Moment hierarchy for the spin-1/2 Heisenberg model on a modulated checkerboard lattice, J = (−1, −0.6, 0.8, 0.6)

Spins 1/2 sit on an infinite checkerboard lattice with a periodic pattern of couplings. Its 2D cell has two sites (A, B), and B(−1,−1) is B shifted by (−1,−1) cells. Each cell's six bonds form four symmetry classes:
class 1, J₁ = −1: A–B, A–B(−1,−1) (making chains)
class 2, J₂ = −0.6: B–B(1,0) (making chains)
class 3, J₃ = 0.8: A–A(0,1) (making chains)
class 4, J₄ = 0.6: A–B(−1,0), A–B(0,−1) (making chains)
H = Σ J Sᵢ·Sⱼ counts each bond once, with ħ = 1. Bound the ground-state energy per site, e.

Bounds and proved ranges are rounded outwards (lower ends down, upper ends up), and a tiny safety margin can shift even round values. Gaps and percentages come from the printed numbers.

Let c₁, c₂, c₃, c₄ be the means of ⟨S·S⟩ over each class. Then e = −c₁ − 0.3 c₂ + 0.4 c₃ + 0.6 c₄. Squares give a first bound. Their four-spin terms cancel by S×S = iS, and an unbonded pair is given its extreme S·S.
Let S be A's spin, and L₁ the sum over B, B(−1,−1), L₃ the sum over A(0,1), A(0,−1) and L₄ the sum over B(−1,0), B(0,−1). For U = −2.7 S − 0.4 L₃ − 0.5 L₄ + iS×(0.8 L₃ + L₄) and V = 1.4 + S·(0.8 L₃ + L₄),
  0 ≤ U†·U + V² = 7.4275 + 7.44 S·L₃ + 8.9 S·L₄ + 0.64 L₃² + 1.6 L₃·L₄ + L₄².
On average S·L₃ = 2c₃, S·L₄ = 2c₄, L₃² ≤ 2, L₃·L₄ ≤ 0.5 + 2c₁ and L₄² ≤ 2, so 3.2 c₁ + 14.88 c₃ + 17.8 c₄ ≥ −11.5075.
Let S be B's spin, and L₁ the sum over A, A(1,1), L₂ the sum over B(1,0), B(−1,0) and L₄ the sum over A(1,0), A(0,1). For U = S − 0.5 L₁ − 0.2 L₂ + iS×(L₁ + 0.4 L₂) and V = −0.5 + S·(L₁ + 0.4 L₂),
  0 ≤ U†·U + V² = 1 − 6S·L₁ − 1.92 S·L₂ + L₁² + 0.8 L₁·L₂ + 0.16 L₂².
On average S·L₁ = 2c₁, S·L₂ = 2c₂, L₁² ≤ 2, L₁·L₂ ≤ 0.5 + 2c₄ and L₂² ≤ 2, so −12c₁ − 3.84 c₂ + 1.6 c₄ ≥ −3.72.
Multiplying by 0.02669 and 0.078125 and adding gives e ≥ −0.59777 + R, with the remainder R = −0.14791 c₁ + 0.00286 c₃ − 0.00009 c₄ (rounded away from zero). Since c₁ ≤ 1/4, c₃ ≥ −3/4 and c₄ ≤ 1/4, R ≥ −0.03915. So e ≥ −0.6370.

Any state bounds e from above. These repeat a unit along the given cell vectors, perhaps with commuting or disjoint gates on top, so that interval arithmetic can evaluate them on the infinite lattice.
optimized unit | repeated by | e ≤
four unentangled spins | (1,1) (1,−1) | −0.425 + 10⁻⁶
four spins with 12 commuting gates exp(−iθSᶻSᶻ), one a bond, in local axes | (1,1) (1,−1) | −0.4906
one 16-site cluster | (2,2) (2,−2) | −0.4768
one 16-site cluster joined by three 4-site gates | (2,2) (2,−2) | −0.4957

The matrix ⟨P†Q⟩ over any list of operators is positive semidefinite in every state. A ground state averaged over symmetries keeps its energy, so entries can be equated under translations and 2 point operations, and many vanish or coincide by spin symmetries and time reversal. Optimizing over the remaining entries, or moments, is a semidefinite program, whose dual certificate is verified in interval arithmetic. Lists are centred on A and B, with 1 included, and reach is the sum of an operator's sites' distances from the centre, in bonds. For example, with A, B, A(0,1) as sites 0 to 2, the matrix's real part, summed over components, includes
P \ Q | S₀ | S₁ | S₂ | iS₀×S₁ | iS₀×S₂
S₀ | 3/4 | c₁ | c₃ | −c₁ | −c₃
S₁ | c₁ | 3/4 | c₄ | c₁ | 0
S₂ | c₃ | c₄ | 3/4 | 0 | c₃
iS₀×S₁ | −c₁ | c₁ | 0 | 3/8 − (1/2)c₁ | (1/2)c₄
iS₀×S₂ | −c₃ | 0 | c₃ | (1/2)c₄ | 3/8 − (1/2)c₃

rung | operators added (how many at each centre) | moments | e ≥ | relative gap to −0.4957 | uncertified c₁, c₂, c₃, c₄ | seconds
1 | Sᵢ to reach 1 (7+7) | 16 | −1.2751 | 157% | 0.75, −0.75, −0.75, −0.75 | <0.1
2 | Sᵢ to reach 2 (23+23) | 58 | −1.2751 | 157% | 0.75, −0.75, −0.75, −0.75 | <0.1
3 | Sᵢ·Sⱼ on bonds to reach 3 (30+30) | 221 | −0.5823 | 17% | 0.22, −0.17, −0.40, −0.42 | <0.1
4 | Sᵢ×Sⱼ on bonds to reach 3 (30+30) | 538 | −0.5369 | 8.3% | 0.22, −0.09, −0.35, −0.35 | 0.3
5 | rank-2 SᵢSⱼ on bonds to reach 3 (30+30) | 538 | −0.5369 | 8.3% | 0.22, −0.09, −0.35, −0.35 | 0.3
6 | products of spins two steps apart to reach 2 (75+75) | 1234 | −0.5268 | 6.3% | 0.21, −0.10, −0.34, −0.34 | 1
7 | three-spin products to reach 2 (60+60) | 1234 | −0.5192 | 4.7% | 0.22, −0.13, −0.34, −0.34 | 3
8 | Sᵢ to reach 4 (79+79); Sᵢ·Sⱼ on bonds to reach 4 (52+52); three-spin products to reach 3 (140+140) | 4298 | −0.5143 | 3.8% | 0.22, −0.13, −0.34, −0.34 | 41
Rank 2 is the symmetric traceless part of the tensor product, and pairs two steps apart get all three products. Three-spin products live on connected triples, as Sᵢ(Sⱼ·Sₖ) and Sᵢ·(Sⱼ×Sₖ). The levels of a four-arm star require 2c₃ + 2c₄ ≥ −1.5, but rungs 1, 2 and 3 have −3.00, −3.00 and −1.64. Rung 4 has −1.40.

Starting from rung 7's −0.5192, each group of operators is either dropped or extended by one shell, and the extensions' gains were used to choose rung 8:
operators | e ≥ if dropped | next reach (how many) | moments | e ≥ if extended
Sᵢ | −0.5224 | 3 (47+47) | 1816 | −0.5169
Sᵢ·Sⱼ on bonds | −0.5194 | 4 (52+52) | 1588 | −0.5190
Sᵢ×Sⱼ on bonds | −0.5222 | 4 (52+52) | 1942 | −0.5184
rank-2 SᵢSⱼ on bonds | −0.5192 | 4 (52+52) | 2296 | −0.5192
products of spins two steps apart | −0.5232 | not run | – | –
three-spin products | −0.5268 | 3 (140+140) | 1604 | −0.5174
Dropping three-spin products costs most, 0.0076 or 32% of that rung's gap. Of the extensions that were run, that of Sᵢ gains most, 0.0023 or 9.8% of that rung's gap. Adding Sᵢ·Sⱼ on bonds gained 0.6928 at first, but only 0.0002 of that is lost by dropping them now.

Rung 8 raises the −0.6370 worked out above to −0.5143, with a separate certificate that isn't printed. So −0.5143 ≤ e ≤ −0.4957, which is 0.0707 to 0.0893 below the unentangled state's −0.425. Diagonalizing 20 sites with periods (3,1) (1,−3) gives an uncertified −0.5133. Minimizing and maximizing a mean under rung 7 and e ≤ −0.4957 bounds it too.
symmetry-averaged mean | rung 8, uncertified | best trial state | proved range
c₁ | 0.215 | 0.217 | 0.156 to 0.246
c₂ | −0.132 | −0.165 | −0.290 to 0.042
c₃ | −0.337 | −0.324 | not run
c₄ | −0.340 | −0.332 | −0.415 to −0.229
S·S on A–A(1,0) (2 steps) | −0.200 | not run | −0.322 to −0.008
S·S on A–A(1,1) (2 steps) | 0.188 | not run | −0.025 to 0.248
S·S on A–A(2,0) (3 steps) | 0.166 | not run | ≥ −0.343
S·S on A–B(1,1) (3 steps) | 0.179 | not run | not run
S·S on A–A(2,2) (4 steps) | 0.169 | not run | not run

At other values of J₄, rung 7 and a state with commuting gates, its repeating unit and angles chosen afresh for each row, give these bounds, beside the rung's uncertified means:
J₄ | e ≥ | e ≤ | relative gap | c₁ | c₂ | c₃ | c₄ | S·S on A–A(1,0)
0 | −0.3764 | −0.3378 | 11% | 0.18 | 0.15 | −0.38 | −0.07 | −0.07
0.2 | −0.4045 | −0.3755 | 7.7% | 0.20 | 0.02 | −0.40 | −0.21 | −0.13
0.4 | −0.4553 | −0.4294 | 6.0% | 0.21 | −0.08 | −0.37 | −0.29 | −0.18
0.8 | −0.5905 | −0.5566 | 6.1% | 0.21 | −0.15 | −0.32 | −0.37 | −0.20
1 | −0.6666 | −0.6260 | 6.5% | 0.21 | −0.16 | −0.30 | −0.39 | −0.20
1.4 | −0.8277 | −0.7714 | 7.3% | 0.19 | −0.16 | −0.26 | −0.41 | −0.19